An electron in a hard sphere with a field gradient

In atomic units and without spin, H = ½p² − 5(2z² − x² − y²) in the continuum ball r < 1, with ψ = 0 at its wall. Enclose E, the lowest level with L_z = 0 and odd parity in z. Levels are counted within that sector.

Bounds are rounded outwards (lower ones and floors down, upper ones up). Gaps come from the printed numbers.

Split off U = −5(2z² − x² − y²), which is at least −10 in the ball. The rest separates, and local energies bound its first levels:
level | orbital | at least | with U = −10
1 | 2p | 10.09 | 0.09
2 | 4f | 24.41 | 14.41
3 | 3p | 29.83 | 19.83
4 | 6h | 43.76 | 33.76

Try f = r(1 − r)Y(1, 0), where Y(ℓ, m) are normalized spherical harmonics with Condon–Shortley signs.
  (2z² − x² − y²)Y(1, 0) = r²[(4/5)Y(1, 0) + (6√21/35)Y(3, 0)], and ⟨r²⟩ = 5/12.
With ⟨½p²⟩ = 21/2, E ≤ 10.5 − 5/3 ≤ 8.84, and the variance is 28.64. Temple's bound E ≥ ⟨H⟩ − variance/(ρ − ⟨H⟩) needs a floor ρ under level 2 but above ⟨H⟩, and 14.41 is one.

To raise it, replace U by sU − 10(1 − s), so that every level rises with s. A floor ρ for one level then stays valid at larger s. There, each negative root of (H − ρ)v = μ(H − ρ)²v in a basis gives a floor ρ + 1/μ for one of the levels below (Lehmann). With 56 polynomials, and each s chosen beforehand from their Ritz values:
s | floor used | new floors, from level 1 | seconds, given the matrices
1 | 33.76 for level 4 | 8.37, 22.88, 28.60 | 0.002
With ρ = 22.88 as the floor for level 2, the single function f gives about 8.833 − 28.64/14.05, so E ≥ 6.7. Three orthogonal functions, each normalized, do better:
function | row of H | row of H² | coefficient
r(1 − r)Y(1, 0) | 8.833, 1.936, −1.809 | 106.667, 175.575, −67.666 | 30
r(1 − r)(r − 5/8)Y(1, 0) | 1.936, 31.118, −1.401 | 175.575, 1475.692, −104.824 | −5
r³(1 − r)Y(3, 0) | −1.809, −1.401, 25.962 | −67.666, −104.824, 1048.835 | −1
That mixture has ⟨H⟩ ≈ 8267.342/926 ≈ 8.928, ⟨H²⟩ ≈ 84280.655/926 ≈ 91.016 and variance 11.3, so 8.11 ≤ E ≤ 8.93.

Lehmann's lower bound is Temple's for the best mixture. Here it and Ritz's upper bound use polynomials in r, x, y and z that vanish at the wall, and Δ ≈ 14.5 is the distance to level 2.
degree | functions | Lehmann from 14.41 | Lehmann from 22.88 | Ritz | gap/Δ | seconds, given the matrices
2 | 1 | 3.6 | 6.7 | 8.9 | 0.15 | 0.003
3 | 2 | 7.2 | 8.15 | 8.67 | 0.036 | 0.003
4 | 4 | 8.17 | 8.371 | 8.410 | 0.0027 | 0.003
5 | 6 | 8.358 | 8.3753 | 8.3806 | 3.7e-4 | 0.003
6 | 9 | 8.3710 | 8.37790 | 8.37838 | 3.3e-5 | 0.006
8 | 16 | 8.377903 | 8.3779560 | 8.3779593 | 2.3e-7 | 0.004

The best function has ⟨2z² − x² − y²⟩ ≈ 0.389 (f has 0.333), and its largest weights are 0.9869 on Y(1, 0), 0.0130 on Y(3, 0) and 4.6e-5 on Y(5, 0) (uncertified).

Scaling the applied field:
factor | steps in s | level 2's floor before | after | lower | upper
0.1 | 0 | 23.41 | 23.41 | 9.9434 | 9.9435
0.3 | 1 | 21.41 | 24.00 | 9.6266 | 9.6267
0.7 | 1 | 17.41 | 22.50 | 8.9402 | 8.9403
1 | 1 | 14.41 | 22.88 | 8.3779 | 8.3780
1.3 | 1 | 11.41 | 22.34 | 7.7737 | 7.7738